A wire with two sharp bends

A hard-walled strip of width 1 has mitred corners. Its centre line comes from infinity, turns 120° left at A, runs 2.5, turns 105° right at B, and goes on for ever. Bound the eigenvalues λₙ of −∇² below the continuum's edge π².

Bounds are rounded outwards (lower ones down, upper ones up). Gaps and binding energies come from the printed numbers.

A 60° sector of radius 2 fits into the outer corner at A, out to the inner corner. The first zero of J₃ is below 6.381, so λ₁ ≤ (6.381/2)² ≤ 10.18, too high to show binding.

Let the two leads start 1/4 beyond the first and last inner corners. Cut each lead off. A hard wall at the cut raises the levels. A Robin wall with the coefficient κ = √(t − ε), where t is that lead's threshold, can only lower any level that lies below the energy ε. With ε at the edge, finite elements (Lehmann–Goerisch from below, Ritz from above) bracket the count:

lead kept, in widths | Robin levels ≥ | hard levels ≤ | count | time
0 | 7.440, 8.310, 13.22 | 8.477, 9.924 | 1 to 2 | 0.7 s
1/2 | 7.745, 8.631, 11.87 | 7.983, 9.108, 13.85 | 2 | 0.2 s
3/2 | 7.843, 8.789, 10.52 | 7.864, 8.851, 12.05 | 2 | 0.2 s

Putting ε at each level gives the lower bounds below, and trial tails that decay at the rate κ give the upper ones. Binding is the edge minus the upper bound.

n | κ | lower | upper | binding/edge | gap/binding
1 | 1.418 | 7.8459 | 7.8557 | 20.4% | 0.49%
2 | 1.024 | 8.8181 | 8.8198 | 10.6% | 0.16%

So exactly two levels lie below the edge. By the same method, a lone bend has its lowest level in [8.6429, 8.6454] at 105° and [7.9131, 7.9186] at 120°. So by the upper bounds λ₁ binds 1.03 times as strongly as the sharpest bend alone. The table gives the trial probabilities (uncertified).

n | AB | both ends
1 | 52.1% | 47.9%
2 | 40.1% | 59.9%